# Ruling out fractional charges with products of consecutive integers: H₇⁻ on a square lattice with spacing 1.00 Å

H₇⁻, on the sites (0,0), (0,1), (0,2), (1,1), (1,2), (2,1), (3,1) of a square lattice with spacing 1.00 Å. We keep all 8 electrons, in 7 atom-centred combinations of RHF/cc-pVDZ orbitals. They are 1 = s(H1), 2 = s(H2), 3 = s(H3), 4 = s(H4), 5 = s(H5), 6 = s(H6), 7 = s(H7). Only h_pp and the Coulomb integrals (pp|qq) are kept, with the mean field of the other repulsion integrals included in h.

H = Σ h_pq E_pq + ½ Σ (pq|rs) (E_pq E_rs − δ_qr E_ps), where E_pq = a†_p↑ a_q↑ + a†_p↓ a_q↓. It is defined by these rounded integrals, in units of 5 millihartree, with h_pq = h_qp and (pq|rs) = (qp|rs) = (rs|pq). Any others are zero.
h11 = −420, h22 = −508, h33 = −448, h44 = −549, h55 = −498, h66 = −478, h77 = −365
(11|11) = 142, (11|22) = 88, (11|33) = 48, (11|44) = 69, (11|55) = 44, (11|66) = 46, (11|77) = 32, (22|22) = 175, (22|33) = 87, (22|44) = 91, (22|55) = 66, (22|66) = 50, (22|77) = 33, (33|33) = 145, (33|44) = 65, (33|55) = 84, (33|66) = 44, (33|77) = 32, (44|44) = 167, (44|55) = 88, (44|66) = 93, (44|77) = 49, (55|55) = 160, (55|66) = 71, (55|77) = 45, (66|66) = 169, (66|77) = 84, (77|77) = 127

Proved bounds with decimals are rounded down, and the gaps between bounds come from the printed numbers. Means, estimates and other approximate numbers below are rounded one at a time, so a list of them can miss its exact total in the last digit, and one that shows as zero may just be small. The bounds and gains that are used to compare choices come from unrounded coefficients, so a proof with rounded ones can differ from them. Choices that are combined are tuned again together, so their gains do not simply add.

With no hopping, H depends only on the occupations n_p, which are 0, 1 or 2 and add up to 8:
H = Σ h_pp n_p + ½ Σ (pp|pp) n_p (n_p − 1) + Σ_{p<q} (pp|qq) n_p n_q.
Its lowest value E belongs to the best way of assigning whole electrons to the atoms' orbitals. Finding that is hard in general, and a lower bound that is to stay tight as a real molecule's bonds are pulled apart has to solve a problem of this type. The aim is to prove which assignment is best without listing them all.

## Letting the occupations be any real numbers

Eliminate n7 with the total, and complete the square in each of the others. The weights are all positive, and the constant that is left gives E ≥ −1946.41. All the squares vanish when every orbital has the same potential, as in electronegativity equalization, which happens at
n ≈ (1.36, 0.89, 1.21, 1.02, 1.17, 0.87, 1.49).

## A good assignment

Rounding these so as to keep their total gives the occupations 1111112, with the energy −1920. Now try moving one electron at a time.
From 1111112, the best moves change the energy by 35 for 6 → 4, 12 for 7 → 1, 20 for 7 → 3 and 23 for 7 → 5. None of them lowers it, so E ≤ −1920.

## Using that they are integers

Any sum q of occupations, with signs, is an integer, so (q − k)(q − k − 1) ≥ 0 for every integer k. Products of any two of the n_p and 2 − n_p are nonnegative too. We may subtract positive multiples of these from H, so long as its quadratic part stays positive, and complete the squares again. A product can help only if it is negative where the bound is now reached. And if the proof is to be exact, the product must be zero for the best assignment.

So in each round we use the unrounded occupations to evaluate (q − k)(q − k − 1) for every short sum q, with the k that makes it lowest, and every product of two of the n_p and 2 − n_p. Each table below has up to ten of the negative ones, picked to favour those that are short, strongly negative, and zero for our assignment. Rounding their tuned multiples can make the quadratic part negative, so we try five choices of safety margin and number of decimals, and keep the first whose bound rounds up to the highest integer.

## Round 1

With sums of up to four occupations, there are 560 products to choose from.

| product | its value there | gain, if it alone is added (computed) |
| --- | --- | --- |
| (n1 − 1)(n1 − 2) | −0.23 | 6.5 |
| (n3 − 1)(n3 − 2) | −0.16 | 1.8 |
| (n5 − 1)(n5 − 2) | −0.14 | 1.3 |
| (n7 − 1)(n7 − 2) | −0.25 | 11.5 |
| (n1 + n3 − 2)(n1 + n3 − 3) | −0.25 | 4.8 |
| (n1 + n4 − 2)(n1 + n4 − 3) | −0.23 | 3.8 |
| (n1 + n5 − 2)(n1 + n5 − 3) | −0.25 | 5.5 |
| (n2 + n7 − 2)(n2 + n7 − 3) | −0.24 | 3.4 |
| (n3 + n5 − 2)(n3 + n5 − 3) | −0.23 | 5.6 |
| (n4 + n7 − 2)(n4 + n7 − 3) | −0.25 | 5.3 |

Each of these is zero for 1111112.

Tuning all the multiples together, and leaving out those that add little, subtract
19(n1 − 1)(n1 − 2) + 28(n3 − 1)(n3 − 2) + 30(n5 − 1)(n5 − 2) + 36(n7 − 1)(n7 − 2) + 16(n1 + n4 − 2)(n1 + n4 − 3)
Completing the squares exactly then gives E ≥ −1925.35.

## Round 2

With the best multiples, the squares now vanish at n ≈ (1.00, 1.21, 1.00, 1.00, 1.00, 0.79, 2.00).

| product | its value there | gain, if it alone is added (computed) |
| --- | --- | --- |
| (n2 − 1)(n2 − 2) | −0.17 | 1.3 |
| n6 (n6 − 1) | −0.17 | 1.9 |
| (n1 + n2 − 2)(n1 + n2 − 3) | −0.17 | 2.2 |
| (n1 + n6 − 1)(n1 + n6 − 2) | −0.17 | 0.7 |
| (n2 + n3 − 2)(n2 + n3 − 3) | −0.17 | 1.5 |
| (n2 + n4 − 2)(n2 + n4 − 3) | −0.17 | 2.0 |
| (n2 + n5 − 2)(n2 + n5 − 3) | −0.17 | 0.6 |
| (n2 + n7 − 3)(n2 + n7 − 4) | −0.17 | 0.3 |
| (n2 − n6)(n2 − n6 − 1) | −0.24 | 1.7 |
| (n3 + n6 − 1)(n3 + n6 − 2) | −0.17 | 0.6 |

Each of these is zero for 1111112.

Tuning all the multiples together, and leaving out those that add little, subtract in all
12.6(n1 − 1)(n1 − 2) + 24.5(n3 − 1)(n3 − 2) + 26.6(n5 − 1)(n5 − 2) + 39.9(n7 − 1)(n7 − 2) + 17.2(n1 + n4 − 2)(n1 + n4 − 3) + 13.6 n6 (n6 − 1) + 15.3(n1 + n2 − 2)(n1 + n2 − 3) + 9.4(n2 + n3 − 2)(n2 + n3 − 3)
Completing the squares exactly then gives E ≥ −1920.87.

## Result

Every assignment has an integer energy, so the bound can be rounded up. That proves that E = −1920 exactly for this Hamiltonian, and that no assignment is better than 1111112. Letting the occupations be any real numbers made the first bound too low by about 132 millihartree.

# The same method for H₇⁻ on a square lattice with spacing 1.50 Å

H₇⁻, on the sites (0,0), (0,1), (0,2), (1,1), (1,2), (2,1), (3,1) of a square lattice with spacing 1.50 Å. We keep all 8 electrons, in 7 atom-centred combinations of RHF/cc-pVDZ orbitals. They are 1 = s(H1), 2 = s(H2), 3 = s(H3), 4 = s(H4), 5 = s(H5), 6 = s(H6), 7 = s(H7). Only h_pp and the Coulomb integrals (pp|qq) are kept, with the mean field of the other repulsion integrals included in h.

H = Σ h_pq E_pq + ½ Σ (pq|rs) (E_pq E_rs − δ_qr E_ps), where E_pq = a†_p↑ a_q↑ + a†_p↓ a_q↓. It is defined by these rounded integrals, in units of 5 millihartree, with h_pq = h_qp and (pq|rs) = (qp|rs) = (rs|pq). Any others are zero.
h11 = −336, h22 = −405, h33 = −366, h44 = −431, h55 = −393, h66 = −378, h77 = −299
(11|11) = 128, (11|22) = 67, (11|33) = 35, (11|44) = 49, (11|55) = 31, (11|66) = 31, (11|77) = 22, (22|22) = 145, (22|33) = 65, (22|44) = 65, (22|55) = 47, (22|66) = 35, (22|77) = 23, (33|33) = 128, (33|44) = 47, (33|55) = 64, (33|66) = 31, (33|77) = 22, (44|44) = 139, (44|55) = 66, (44|66) = 67, (44|77) = 36, (55|55) = 138, (55|66) = 49, (55|77) = 31, (66|66) = 140, (66|77) = 66, (77|77) = 121

With no hopping, H depends only on the occupations n_p, which are 0, 1 or 2 and add up to 8:
H = Σ h_pp n_p + ½ Σ (pp|pp) n_p (n_p − 1) + Σ_{p<q} (pp|qq) n_p n_q.
Its lowest value E belongs to the best way of assigning whole electrons to the atoms' orbitals.

## Letting the occupations be any real numbers

Eliminate n7 with the total, and complete the square in each of the others. The weights are all positive, and the constant that is left gives E ≥ −1668.56. All the squares vanish when every orbital has the same potential, as in electronegativity equalization, which happens at
n ≈ (1.27, 1.00, 1.23, 1.03, 1.13, 1.01, 1.33).

## A good assignment

Rounding these so as to keep their total gives the occupations 1111112, with the energy −1637. Now try moving one electron at a time.
From 1111112, the best moves change the energy by 5 for 7 → 1, 4 for 7 → 3, 16 for 7 → 4 and 11 for 7 → 5. None of them lowers it, so E ≤ −1637.

## Round 1

With sums of up to four occupations, there are 560 products to choose from.

| product | its value there | gain, if it alone is added (computed) |
| --- | --- | --- |
| (n1 − 1)(n1 − 2) | −0.20 | 3.6 |
| (n3 − 1)(n3 − 2) | −0.18 | 2.3 |
| (n5 − 1)(n5 − 2) | −0.12 | 0.8 |
| (n7 − 1)(n7 − 2) | −0.22 | 5.5 |
| (n1 + n3 − 2)(n1 + n3 − 3) | −0.25 | 6.4 |
| (n1 + n5 − 2)(n1 + n5 − 3) | −0.24 | 4.0 |
| (n1 + n7 − 2)(n1 + n7 − 3) | −0.24 | 5.0 |
| (n3 + n5 − 2)(n3 + n5 − 3) | −0.23 | 4.9 |
| (n3 + n7 − 2)(n3 + n7 − 3) | −0.25 | 5.2 |
| (n5 + n7 − 2)(n5 + n7 − 3) | −0.25 | 5.7 |

Each of these is zero for 1111112.

Tuning all the multiples together, and leaving out those that add little, subtract
37(n1 − 1)(n1 − 2) + 37(n7 − 1)(n7 − 2) + 33(n3 + n5 − 2)(n3 + n5 − 3) + 9(n3 + n7 − 2)(n3 + n7 − 3)
Completing the squares exactly then gives E ≥ −1647.87.

## Round 2

With the best multiples the quadratic part becomes flat in some directions, so the bound is now reached on a whole line or plane, and what matters is a product's mean over a distribution there. The distribution that the products so far can't rule out has means and variances of about
(1.03, 1.32, 1.00, 1.23, 1.01, 1.27, 1.14) and (0.03, 0.00, 0.00, 0.00, 0.01, 0.02, 0.12).

| product | its mean there | gain, if it alone is added (computed) |
| --- | --- | --- |
| (n2 − 1)(n2 − 2) | −0.22 | 1.6 |
| (n4 − 1)(n4 − 2) | −0.17 | 1.0 |
| (n6 − 1)(n6 − 2) | −0.18 | 0.7 |
| (n1 + n2 − 2)(n1 + n2 − 3) | −0.21 | 0.8 |
| (n2 + n3 − 2)(n2 + n3 − 3) | −0.22 | 2.2 |
| (n2 + n4 − 2)(n2 + n4 − 3) | −0.24 | 1.5 |
| (n2 + n5 − 2)(n2 + n5 − 3) | −0.22 | 1.5 |
| (n2 + n6 − 2)(n2 + n6 − 3) | −0.23 | 1.7 |
| (n4 + n6 − 2)(n4 + n6 − 3) | −0.24 | 1.9 |
| (n6 + n7 − 2)(n6 + n7 − 3) | −0.21 | 3.6 |

Each of these is zero for 1111112.

Tuning all the multiples together, and leaving out those that add little, subtract in all
29(n1 − 1)(n1 − 2) + 26(n7 − 1)(n7 − 2) + 23(n3 + n5 − 2)(n3 + n5 − 3) + 8(n3 + n7 − 2)(n3 + n7 − 3) + 15(n4 − 1)(n4 − 2) + 5(n6 − 1)(n6 − 2) + 8(n1 + n2 − 2)(n1 + n2 − 3) + 18(n2 + n3 − 2)(n2 + n3 − 3) + 8(n2 + n5 − 2)(n2 + n5 − 3) + 23(n6 + n7 − 2)(n6 + n7 − 3)
Completing the squares exactly then gives E ≥ −1638.95.

## Round 3

With the best multiples the quadratic part becomes flat in some directions, so the bound is now reached on a whole line or plane, and what matters is a product's mean over a distribution there. The distribution that the products so far can't rule out has means and variances of about
(1.14, 0.94, 1.38, 1.02, 1.25, 1.00, 1.27) and (0.12, 0.03, 0.09, 0.02, 0.06, 0.00, 0.20).

| product | its mean there | gain, if it alone is added (computed) |
| --- | --- | --- |
| (n3 − 1)(n3 − 2) | −0.14 | 1.6 |
| (n5 − 1)(n5 − 2) | −0.13 | 1.2 |
| (n1 + n3 − 2)(n1 + n3 − 3) | −0.22 | 1.1 |
| (n2 − n3 + 1)(n2 − n3) | −0.22 | 1.0 |
| (n2 − n5 + 1)(n2 − n5) | −0.19 | 1.0 |
| (n3 + n4 − 2)(n3 + n4 − 3) | −0.21 | 1.1 |
| (n3 + n6 − 2)(n3 + n6 − 3) | −0.18 | 1.0 |
| (n4 + n5 − 2)(n4 + n5 − 3) | −0.16 | 1.2 |
| (n5 + n7 − 2)(n5 + n7 − 3) | −0.20 | 1.3 |
| (n3 + n4 + n6 − 3)(n3 + n4 + n6 − 4) | −0.23 | 1.5 |

Each of these is zero for 1111112.

Tuning all the multiples together, and leaving out those that add little, subtract in all
25(n1 − 1)(n1 − 2) + 20(n7 − 1)(n7 − 2) + 25(n3 + n5 − 2)(n3 + n5 − 3) + 9(n3 + n7 − 2)(n3 + n7 − 3) + 15(n4 − 1)(n4 − 2) + 5(n6 − 1)(n6 − 2) + 8(n1 + n2 − 2)(n1 + n2 − 3) + 17(n2 + n3 − 2)(n2 + n3 − 3) + 7(n2 + n5 − 2)(n2 + n5 − 3) + 23(n6 + n7 − 2)(n6 + n7 − 3) + 6(n1 + n3 − 2)(n1 + n3 − 3) + 8(n5 + n7 − 2)(n5 + n7 − 3)
Completing the squares exactly then gives E ≥ −1637.66.

## Result

Every assignment has an integer energy, so the bound can be rounded up. That proves that E = −1637 exactly for this Hamiltonian, and that no assignment is better than 1111112. Letting the occupations be any real numbers made the first bound too low by about 158 millihartree.

# The same method for H₇⁻ on a square lattice with spacing 2.25 Å

H₇⁻, on the sites (0,0), (0,1), (0,2), (1,1), (1,2), (2,1), (3,1) of a square lattice with spacing 2.25 Å. We keep all 8 electrons, in 7 atom-centred combinations of RHF/cc-pVDZ orbitals. They are 1 = s(H1), 2 = s(H2), 3 = s(H3), 4 = s(H4), 5 = s(H5), 6 = s(H6), 7 = s(H7). Only h_pp and the Coulomb integrals (pp|qq) are kept, with the mean field of the other repulsion integrals included in h.

H = Σ h_pq E_pq + ½ Σ (pq|rs) (E_pq E_rs − δ_qr E_ps), where E_pq = a†_p↑ a_q↑ + a†_p↓ a_q↓. It is defined by these rounded integrals, in units of 5 millihartree, with h_pq = h_qp and (pq|rs) = (qp|rs) = (rs|pq). Any others are zero.
h11 = −264, h22 = −315, h33 = −289, h44 = −332, h55 = −306, h66 = −295, h77 = −240
(11|11) = 117, (11|22) = 48, (11|33) = 24, (11|44) = 33, (11|55) = 22, (11|66) = 21, (11|77) = 15, (22|22) = 126, (22|33) = 47, (22|44) = 46, (22|55) = 33, (22|66) = 23, (22|77) = 16, (33|33) = 116, (33|44) = 33, (33|55) = 47, (33|66) = 21, (33|77) = 15, (44|44) = 120, (44|55) = 47, (44|66) = 47, (44|77) = 24, (55|55) = 123, (55|66) = 33, (55|77) = 21, (66|66) = 124, (66|77) = 48, (77|77) = 115

With no hopping, H depends only on the occupations n_p, which are 0, 1 or 2 and add up to 8:
H = Σ h_pp n_p + ½ Σ (pp|pp) n_p (n_p − 1) + Σ_{p<q} (pp|qq) n_p n_q.
Its lowest value E belongs to the best way of assigning whole electrons to the atoms' orbitals.

## Letting the occupations be any real numbers

Eliminate n7 with the total, and complete the square in each of the others. The weights are all positive, and the constant that is left gives E ≥ −1398.00. All the squares vanish when every orbital has the same potential, as in electronegativity equalization, which happens at
n ≈ (1.21, 1.05, 1.20, 1.10, 1.11, 1.09, 1.25).

## A good assignment

Rounding these so as to keep their total gives the occupations 1111112, with the energy −1363. Now try moving one electron at a time.
From 1111112, the best moves change the energy by 2 for 7 → 1, 0 for 7 → 3, 4 for 7 → 4 and 6 for 7 → 5. None of them lowers it, so E ≤ −1363.

## Round 1

With sums of up to four occupations, there are 560 products to choose from.

| product | its value there | gain, if it alone is added (computed) |
| --- | --- | --- |
| (n1 − 1)(n1 − 2) | −0.17 | 2.4 |
| (n3 − 1)(n3 − 2) | −0.16 | 1.9 |
| (n7 − 1)(n7 − 2) | −0.19 | 3.2 |
| (n1 + n3 − 2)(n1 + n3 − 3) | −0.24 | 4.7 |
| (n1 + n5 − 2)(n1 + n5 − 3) | −0.22 | 2.9 |
| (n1 + n7 − 2)(n1 + n7 − 3) | −0.25 | 6.6 |
| (n3 + n7 − 2)(n3 + n7 − 3) | −0.25 | 5.6 |
| (n4 + n7 − 2)(n4 + n7 − 3) | −0.22 | 2.9 |
| (n5 + n7 − 2)(n5 + n7 − 3) | −0.23 | 3.7 |
| (n6 + n7 − 2)(n6 + n7 − 3) | −0.22 | 4.8 |

Each of these is zero for 1111112.

Tuning all the multiples together, and leaving out those that add little, subtract
19(n1 − 1)(n1 − 2) + 28(n3 − 1)(n3 − 2) + 12(n1 + n5 − 2)(n1 + n5 − 3) + 14(n4 + n7 − 2)(n4 + n7 − 3) + 17(n5 + n7 − 2)(n5 + n7 − 3) + 30(n6 + n7 − 2)(n6 + n7 − 3)
Completing the squares exactly then gives E ≥ −1376.67.

## Round 2

With the best multiples the quadratic part becomes flat in some directions, so the bound is now reached on a whole line or plane, and what matters is a product's mean over a distribution there. The distribution that the products so far can't rule out has means and variances of about
(1.11, 1.25, 1.08, 1.21, 1.11, 1.12, 1.11) and (0.10, 0.00, 0.07, 0.01, 0.03, 0.00, 0.16).

| product | its mean there | gain, if it alone is added (computed) |
| --- | --- | --- |
| (n2 − 1)(n2 − 2) | −0.19 | 2.3 |
| (n4 − 1)(n4 − 2) | −0.16 | 1.1 |
| (n6 − 1)(n6 − 2) | −0.10 | 0.3 |
| (n1 + n4 − 2)(n1 + n4 − 3) | −0.16 | 1.0 |
| (n2 + n4 − 2)(n2 + n4 − 3) | −0.23 | 2.8 |
| (n2 + n5 − 2)(n2 + n5 − 3) | −0.21 | 2.0 |
| (n2 + n6 − 2)(n2 + n6 − 3) | −0.23 | 1.5 |
| (n4 + n5 − 2)(n4 + n5 − 3) | −0.20 | 1.9 |
| (n4 + n6 − 2)(n4 + n6 − 3) | −0.20 | 1.4 |
| (n5 + n6 − 2)(n5 + n6 − 3) | −0.17 | 0.8 |

Each of these is zero for 1111112.

Tuning all the multiples together, and leaving out those that add little, subtract in all
26(n1 − 1)(n1 − 2) + 28(n3 − 1)(n3 − 2) + 7(n1 + n5 − 2)(n1 + n5 − 3) + 15(n4 + n7 − 2)(n4 + n7 − 3) + 13(n5 + n7 − 2)(n5 + n7 − 3) + 26(n6 + n7 − 2)(n6 + n7 − 3) + 19(n2 − 1)(n2 − 2) + 5(n1 + n4 − 2)(n1 + n4 − 3) + 10(n4 + n5 − 2)(n4 + n5 − 3) + 12(n4 + n6 − 2)(n4 + n6 − 3) + 10(n5 + n6 − 2)(n5 + n6 − 3)
Completing the squares exactly then gives E ≥ −1368.99.

## Round 3

With the best multiples the quadratic part becomes flat in some directions, so the bound is now reached on a whole line or plane, and what matters is a product's mean over a distribution there. The distribution that the products so far can't rule out has means and variances of about
(1.22, 1.04, 1.20, 1.14, 1.16, 0.89, 1.35) and (0.17, 0.04, 0.16, 0.06, 0.06, 0.07, 0.10).

| product | its mean there | gain, if it alone is added (computed) |
| --- | --- | --- |
| (n5 − 1)(n5 − 2) | −0.07 | 0.2 |
| (n7 − 1)(n7 − 2) | −0.12 | 1.3 |
| (n1 + n7 − 2)(n1 + n7 − 3) | −0.19 | 1.4 |
| (n3 + n4 − 2)(n3 + n4 − 3) | −0.14 | 0.1 |
| (n3 + n5 − 2)(n3 + n5 − 3) | −0.18 | 1.3 |
| (n3 + n7 − 2)(n3 + n7 − 3) | −0.21 | 1.0 |
| (n1 + n2 + n7 − 3)(n1 + n2 + n7 − 4) | −0.23 | 2.0 |
| (n1 + n6 + n7 − 3)(n1 + n6 + n7 − 4) | −0.25 | 2.0 |
| (n2 + n3 + n5 − 3)(n2 + n3 + n5 − 4) | −0.20 | 1.5 |
| (n3 + n5 + n7 − 3)(n3 + n5 + n7 − 4) | −0.20 | 1.4 |

Each of these is zero for 1111112.

Tuning all the multiples together, and leaving out those that add little, subtract in all
30(n1 − 1)(n1 − 2) + 23(n3 − 1)(n3 − 2) + 12(n4 + n7 − 2)(n4 + n7 − 3) + 13(n5 + n7 − 2)(n5 + n7 − 3) + 29(n6 + n7 − 2)(n6 + n7 − 3) + 14(n2 − 1)(n2 − 2) + 14(n4 + n5 − 2)(n4 + n5 − 3) + 7(n4 + n6 − 2)(n4 + n6 − 3) + 7(n5 + n6 − 2)(n5 + n6 − 3) + 8(n3 + n7 − 2)(n3 + n7 − 3) + 12(n1 + n2 + n7 − 3)(n1 + n2 + n7 − 4) + 10(n2 + n3 + n5 − 3)(n2 + n3 + n5 − 4) + 6(n3 + n5 + n7 − 3)(n3 + n5 + n7 − 4)
Completing the squares exactly then gives E ≥ −1363.46.

## Result

Every assignment has an integer energy, so the bound can be rounded up. That proves that E = −1363 exactly for this Hamiltonian, and that no assignment is better than 1111112. Letting the occupations be any real numbers made the first bound too low by about 175 millihartree.

# The same method for some out-of-plane π and unpaired electrons of Mn(CN)₂

Mn(CN)₂, bent to 120°. It lies in the yz plane. Bond lengths in Å: C2–N3, C4–N5 1.17. We keep 9 electrons in 9 atom-centred combinations of ROHF/def2-SVP orbitals of the sextet, and freeze the other 42. They are 1 = px(C2), 2 = px(N3), 3 = px(C4), 4 = px(N5), 5 = dxz(Mn), 6 = d(Mn), 7 = dxy(Mn), 8 = d′(Mn), 9 = dyz(Mn). Only h_pp and the Coulomb integrals (pp|qq) are kept, with the mean field of the other repulsion integrals included in h.

H = Σ h_pq E_pq + ½ Σ (pq|rs) (E_pq E_rs − δ_qr E_ps), where E_pq = a†_p↑ a_q↑ + a†_p↓ a_q↓. It is defined by these rounded integrals, in units of 5 millihartree, with h_pq = h_qp and (pq|rs) = (qp|rs) = (rs|pq). Any others are zero.
h11 = −456, h22 = −376, h33 = −456, h44 = −376, h55 = −936, h66 = −934, h77 = −939, h88 = −919, h99 = −915
(11|11) = 123, (11|22) = 75, (11|33) = 30, (11|44) = 23, (11|55) = 50, (11|66) = 50, (11|77) = 51, (11|88) = 51, (11|99) = 51, (22|22) = 149, (22|33) = 23, (22|44) = 19, (22|55) = 33, (22|66) = 33, (22|77) = 33, (22|88) = 33, (22|99) = 34, (33|33) = 123, (33|44) = 75, (33|55) = 50, (33|66) = 50, (33|77) = 51, (33|88) = 51, (33|99) = 51, (44|44) = 149, (44|55) = 33, (44|66) = 33, (44|77) = 33, (44|88) = 33, (44|99) = 34, (55|55) = 174, (55|66) = 166, (55|77) = 161, (55|88) = 155, (55|99) = 156, (66|66) = 173, (66|77) = 160, (66|88) = 154, (66|99) = 156, (77|77) = 175, (77|88) = 161, (77|99) = 157, (88|88) = 165, (88|99) = 156, (99|99) = 165

With no hopping, H depends only on the occupations n_p, which are 0, 1 or 2 and add up to 9:
H = Σ h_pp n_p + ½ Σ (pp|pp) n_p (n_p − 1) + Σ_{p<q} (pp|qq) n_p n_q.
Its lowest value E belongs to the best way of assigning whole electrons to the atoms' orbitals.

## Letting the occupations be any real numbers

Eliminate n9 with the total, and complete the square in each of the others. The weights are all positive, and the constant that is left gives E ≥ −3646.56. All the squares vanish when every orbital has the same potential, as in electronegativity equalization, which happens at
n ≈ (0.87, 1.03, 0.87, 1.03, 1.09, 1.21, 1.10, 1.19, 0.62).

## A good assignment

Rounding these so as to keep their total gives the occupations 111111111, with the energy −3642. Now try moving one electron at a time.
From 111111111, the best moves change the energy by 6 for 9 → 5, 5 for 9 → 6, 6 for 9 → 7 and 4 for 9 → 8. None of them lowers it, so E ≤ −3642.

## Round 1

With sums of up to four occupations, there are 1578 products to choose from.

| product | its value there | gain, if it alone is added (computed) |
| --- | --- | --- |
| (n6 − 1)(n6 − 2) | −0.17 | 0.3 |
| (n8 − 1)(n8 − 2) | −0.15 | 0.2 |
| n1 (n1 − 1) | −0.11 | 0.7 |
| n3 (n3 − 1) | −0.11 | 0.7 |
| n9 (n9 − 1) | −0.24 | 1.0 |
| (n1 + n9 − 1)(n1 + n9 − 2) | −0.25 | 1.4 |
| (n2 + n9 − 1)(n2 + n9 − 2) | −0.23 | 0.8 |
| (n3 + n9 − 1)(n3 + n9 − 2) | −0.25 | 1.4 |
| (n4 + n9 − 1)(n4 + n9 − 2) | −0.23 | 0.8 |
| (n6 + n8 − 2)(n6 + n8 − 3) | −0.24 | 0.5 |

Each of these is zero for 111111111.

Tuning all the multiples together, and leaving out those that add little, subtract
14.1 n1 (n1 − 1) + 12.7 n3 (n3 − 1) + 5.8(n2 + n9 − 1)(n2 + n9 − 2)
Completing the squares exactly then gives E ≥ −3643.66.

## Round 2

With the best multiples the quadratic part becomes flat in some directions, so the bound is now reached on a whole line or plane, and what matters is a product's mean over a distribution there. The distribution that the products so far can't rule out has means and variances of about
(1.00, 0.96, 1.00, 0.92, 1.04, 1.12, 1.07, 0.97, 0.93) and (0.00, 0.00, 0.00, 0.00, 0.00, 0.00, 0.00, 0.02, 0.08).

| product | its mean there | gain, if it alone is added (computed) |
| --- | --- | --- |
| (n6 − 1)(n6 − 2) | −0.10 | 0.1 |
| (n7 − 1)(n7 − 2) | −0.07 | 0.0 |
| n4 (n4 − 1) | −0.07 | 0.5 |
| (n2 − n6 + 1)(n2 − n6) | −0.13 | 0.1 |
| (n4 − n6 + 1)(n4 − n6) | −0.16 | 0.2 |
| (n4 − n7 + 1)(n4 − n7) | −0.13 | 0.1 |
| (n5 + n6 − 2)(n5 + n6 − 3) | −0.12 | 0.1 |
| (n6 + n7 − 2)(n6 + n7 − 3) | −0.15 | 0.1 |
| (n6 − n8)(n6 − n8 − 1) | −0.12 | 0.0 |
| (n5 + n6 + n7 − 3)(n5 + n6 + n7 − 4) | −0.16 | 0.3 |

Each of these is zero for 111111111.

Tuning all the multiples together, and leaving out those that add little, subtract in all
17 n1 (n1 − 1) + 21 n3 (n3 − 1) + 5(n2 + n9 − 1)(n2 + n9 − 2) + 12 n4 (n4 − 1) + 2(n4 − n7 + 1)(n4 − n7) + 3(n5 + n6 − 2)(n5 + n6 − 3)
Completing the squares exactly then gives E ≥ −3642.87.

## Result

Every assignment has an integer energy, so the bound can be rounded up. That proves that E = −3642 exactly for this Hamiltonian, and that no assignment is better than 111111111. Letting the occupations be any real numbers made the first bound too low by about 23 millihartree.

# The same method for three Si–H σ bonds and one Si–Si σ bond of disilane

Disilane (H₆Si₂, SMILES [SiH3][SiH3], with its heavy atoms numbered from the left). Bond lengths in Å: Si1–Si2 2.31; Si1–H3, Si1–H4, Si1–H5 1.47. We keep 8 electrons in 8 atom-centred combinations of RHF/6-31G* orbitals, and freeze the other 26. They are 1 = sp(Si1→H3), 2 = s(H3), 3 = sp(Si1→H4), 4 = s(H4), 5 = sp(Si1→H5), 6 = s(H5), 7 = sp(Si1→Si2), 8 = sp(Si2→Si1). Only h_pp and the Coulomb integrals (pp|qq) are kept, with the mean field of the other repulsion integrals included in h.

H = Σ h_pq E_pq + ½ Σ (pq|rs) (E_pq E_rs − δ_qr E_ps), where E_pq = a†_p↑ a_q↑ + a†_p↓ a_q↓. It is defined by these rounded integrals, in millihartree, with h_pq = h_qp and (pq|rs) = (qp|rs) = (rs|pq). Any others are zero.
h11 = −2609, h22 = −2365, h33 = −2609, h44 = −2365, h55 = −2609, h66 = −2365, h77 = −2648, h88 = −1992
(11|11) = 469, (11|22) = 395, (11|33) = 391, (11|44) = 288, (11|55) = 391, (11|66) = 288, (11|77) = 381, (11|88) = 244, (22|22) = 796, (22|33) = 288, (22|44) = 217, (22|55) = 288, (22|66) = 217, (22|77) = 276, (22|88) = 190, (33|33) = 469, (33|44) = 395, (33|55) = 391, (33|66) = 288, (33|77) = 381, (33|88) = 244, (44|44) = 797, (44|55) = 288, (44|66) = 217, (44|77) = 276, (44|88) = 190, (55|55) = 469, (55|66) = 395, (55|77) = 381, (55|88) = 244, (66|66) = 796, (66|77) = 276, (66|88) = 190, (77|77) = 481, (77|88) = 334, (88|88) = 485

With no hopping, H depends only on the occupations n_p, which are 0, 1 or 2 and add up to 8:
H = Σ h_pp n_p + ½ Σ (pp|pp) n_p (n_p − 1) + Σ_{p<q} (pp|qq) n_p n_q.
Its lowest value E belongs to the best way of assigning whole electrons to the atoms' orbitals.

## Letting the occupations be any real numbers

Eliminate n8 with the total, and complete the square in each of the others. The weights are all positive, and the constant that is left gives E ≥ −11292.5. All the squares vanish when every orbital has the same potential, as in electronegativity equalization, which happens at
n ≈ (0.52, 1.21, 0.52, 1.20, 0.52, 1.21, 1.87, 0.96).

## A good assignment

Rounding these so as to keep their total gives the occupations 01111121, with the energy −11230. Now try moving one electron at a time.
From 01111121, the best moves change the energy by 0 for 3 → 1, 78 for 3 → 5, 0 for 5 → 1 and 12 for 7 → 1. None of them lowers it, so E ≤ −11230.

## Round 1

With sums of up to four occupations, there are 968 products to choose from.

| product | its value there | gain, if it alone is added (computed) |
| --- | --- | --- |
| (n2 − 1)(n2 − 2) | −0.16 | 10 |
| (n4 − 1)(n4 − 2) | −0.16 | 10 |
| (n6 − 1)(n6 − 2) | −0.16 | 10 |
| n1 (n1 − 1) | −0.25 | 9 |
| n3 (n3 − 1) | −0.25 | 9 |
| n5 (n5 − 1) | −0.25 | 9 |
| (n1 + n8 − 1)(n1 + n8 − 2) | −0.25 | 7 |
| (n2 + n6 − 2)(n2 + n6 − 3) | −0.24 | 21 |
| (n3 + n8 − 1)(n3 + n8 − 2) | −0.25 | 7 |
| (n5 + n8 − 1)(n5 + n8 − 2) | −0.25 | 7 |

Each of these is zero for 01111121.

Tuning all the multiples together, and leaving out those that add little, subtract
88(n2 − 1)(n2 − 2) + 87(n4 − 1)(n4 − 2) + 88(n6 − 1)(n6 − 2) + 24 n1 (n1 − 1) + 25 n3 (n3 − 1) + 24 n5 (n5 − 1)
Completing the squares exactly then gives E ≥ −11246.6.

## Round 2

With the best multiples the quadratic part becomes flat in some directions, so the bound is now reached on a whole line or plane, and what matters is a product's mean over a distribution there. The distribution that the products so far can't rule out has means and variances of about
(0.76, 1.01, 0.76, 1.01, 0.76, 1.01, 1.64, 1.05) and (0.18, 0.01, 0.18, 0.01, 0.18, 0.01, 0.00, 0.00).

| product | its mean there | gain, if it alone is added (computed) |
| --- | --- | --- |
| (n7 − 1)(n7 − 2) | −0.23 | 6 |
| (n2 + n7 − 2)(n2 + n7 − 3) | −0.21 | 3 |
| (n2 − n7 + 1)(n2 − n7) | −0.22 | 4 |
| (n4 + n7 − 2)(n4 + n7 − 3) | −0.21 | 3 |
| (n4 − n7 + 1)(n4 − n7) | −0.22 | 4 |
| (n6 + n7 − 2)(n6 + n7 − 3) | −0.21 | 3 |
| (n6 − n7 + 1)(n6 − n7) | −0.22 | 4 |
| (n7 + n8 − 2)(n7 + n8 − 3) | −0.21 | 6 |
| (n7 − n8)(n7 − n8 − 1) | −0.24 | 4 |
| (n4 + n8 − n7)(n4 + n8 − n7 − 1) | −0.23 | 3 |

Each of these is zero for 01111121.

Tuning all the multiples together, and leaving out those that add little, subtract in all
95(n2 − 1)(n2 − 2) + 94(n4 − 1)(n4 − 2) + 95(n6 − 1)(n6 − 2) + 24 n1 (n1 − 1) + 24 n3 (n3 − 1) + 24 n5 (n5 − 1) + 35(n7 + n8 − 2)(n7 + n8 − 3)
Completing the squares exactly then gives E ≥ −11240.9.

## Round 3

With the best multiples the quadratic part becomes flat in some directions, so the bound is now reached on a whole line or plane, and what matters is a product's mean over a distribution there. The distribution that the products so far can't rule out has means and variances of about
(0.65, 1.02, 0.65, 1.02, 0.65, 1.02, 1.94, 1.06) and (0.23, 0.02, 0.23, 0.02, 0.23, 0.02, 0.00, 0.00).

| product | its mean there | gain, if it alone is added (computed) |
| --- | --- | --- |
| (n7 − 1)(n7 − 2) | −0.06 | 1 |
| (n8 − 1)(n8 − 2) | −0.06 | 1 |
| (n1 + n2 − 1)(n1 + n2 − 2) | −0.10 | 2 |
| (n3 + n4 − 1)(n3 + n4 − 2) | −0.10 | 2 |
| (n5 + n6 − 1)(n5 + n6 − 2) | −0.10 | 2 |
| (n7 − n8)(n7 − n8 − 1) | −0.11 | 1 |
| (n1 + n2 − n4)(n1 + n2 − n4 − 1) | −0.14 | 1 |
| (n1 + n2 − n6)(n1 + n2 − n6 − 1) | −0.14 | 1 |
| (n3 + n4 − n6)(n3 + n4 − n6 − 1) | −0.14 | 1 |
| (n1 + n2 − n4 − n6 + 1)(n1 + n2 − n4 − n6) | −0.19 | 3 |

Each of these is zero for 01111121.

Tuning all the multiples together, and leaving out those that add little, subtract in all
112.5(n2 − 1)(n2 − 2) + 105.3(n4 − 1)(n4 − 2) + 103.7(n6 − 1)(n6 − 2) + 42.4(n7 + n8 − 2)(n7 + n8 − 3) + 20.5(n8 − 1)(n8 − 2) + 27.1(n1 + n2 − 1)(n1 + n2 − 2) + 27.1(n3 + n4 − 1)(n3 + n4 − 2) + 37.6(n5 + n6 − 1)(n5 + n6 − 2) + 11.2(n3 + n4 − n6)(n3 + n4 − n6 − 1) + 10.4(n1 + n2 − n4 − n6 + 1)(n1 + n2 − n4 − n6)
Completing the squares exactly then gives E ≥ −11230.9.

## Result

Every assignment has an integer energy, so the bound can be rounded up. That proves that E = −11230 exactly for this Hamiltonian, and that no assignment is better than 01111121. Letting the occupations be any real numbers made the first bound too low by about 63 millihartree.